Diffusion coefficient of an exclusion process with neighbour-dependent hopping

Each site of an infinite chain is empty (0) or holds a particle (1). Strings of adjacent sites change at these rates:
0100 ⇌ 0010: 1 both ways
0101 ⇌ 0011: 10 both ways
1100 ⇌ 1010: 10 both ways
1101 ⇌ 1011: 1 both ways
In equilibrium the sites are independent, and 0, 1 have probabilities 3/4, 1/4. Particles are conserved, so there is no gap: if nothing else is conserved, hydrodynamics predicts that a wave of small wave number k relaxes at the rate Dk². Bound the Green–Kubo coefficient D.

Bounds are rounded outwards (lower ones down, upper ones up). Percentages come from the printed bounds, and the one after “at least” is rounded down.

The density is 1/4, and the particle number's variance per site is χ = 3/16. By the Varadhan–Spohn formula, Dχ is the infimum of ΣPc(d + δG)². The sum is over the forward moves, of probability P, rate c and particle displacement d, and δG is the change in any weighted count G of local patterns. G = 0 gives Dχ ≤ (27/256) + (9/256)(10) + (9/256)(10) + (3/256) = 105/128, so D ≤ 35/8.

Upper bounds. Let N count a pattern, with * for any site. Scaling one count optimally removes b²/A, where b = ΣPc·d·δG and A = ΣPc·δG². For G = N(1*11) − N(11*1), the flux Pc, in units of 1/32768, splits by (d, δG) as (1, −1): 9450, (1, 0): 15891, (1, 1): 1404, (1, 2): 135. The distinct gains from a pattern of up to 4 sites that contains no 0, alone or less its mirror image:
G | b | A | D ≤
N(1*11) | −243/2048 | 1467/8192 | 3.956
N(1*11) − N(11*1) | −243/1024 | 0.3477 | 3.512

Lower bounds. Take other reversible rates a, of either sign, on the same moves, such that forward minus backward rates in a window equal h(window less its last site) − h(window less its first). Then ΣPa·δG = 0 for every G, and Cauchy–Schwarz gives Dχ ≥ (ΣPad)²/Σ(Pa²/c).
With each rule padded to 4 sites, take a = 5 for 0100→0010, 9 for 0101→0011, 9 for 1100→1010, 13 for 1101→1011. Then h = 5[*1*] + 4[*11] − 4[1*1] + 4[11*], where brackets test a pattern. So Dχ ≥ (21/16)²/(6639/1280), and D ≥ 1.771.
With each rule padded to 6 sites, take a = 4 for 001000→000100, 6 for 001001→000101, 6 for 101000→100100, 8 for 101001→100101, 20 for 001010→000110, 5 for 001011→000111, 22 for 101010→100110, 7 for 101011→100111, 20 for 011000→010100, 22 for 011001→010101, 5 for 111000→110100, 7 for 111001→110101, 19 for 011010→010110, 4 for 011011→010111, 4 for 111010→110110, −11 for 111011→110111. Then h = 4[**1**] + 2[**1*1] + 16[**11*] − 17[**111] − 2[*1**1] − 14[*1*1*] + 17[*1*11] + 16[*11**] − 17[*111*] − 2[1**1*] + 2[1*1**] + 17[11*1*] − 17[111**]. So Dχ ≥ (471/256)²/(77907/10240), and D ≥ 2.372.

Optimizing over all patterns, or all such rates, within a window:
sites | independent choices of a | D ≥ | D ≤ | seconds
2 | – | – | 4.375 | <0.01
3 | – | – | 4.375 | <0.01
4 | 2 | 1.771 | 3.512 | <0.01
5 | – | – | 3.510 | 0.02
6 | 4 | 2.373 | 3.449 | 0.04
7 | – | – | 3.441 | 0.2
8 | 10 | 3.262 | 3.428 | 0.9
10 | 32 | 3.355 | – | 1

So 3.355 ≤ D ≤ 3.428, a width of 2.1% of the upper bound. The uncorrelated estimate G = 0 is too high by at least 27%. With the same rates at other densities (a on 8 sites, G on 7):
density | bound from G = 0 | D ≥ | D ≤
1/28 | 1.620 | 1.585 | 1.587
1/10 | 2.620 | 2.380 | 2.399
1/2 | 5.500 | 3.385 | 3.858
3/4 | 4.375 | 3.262 | 3.441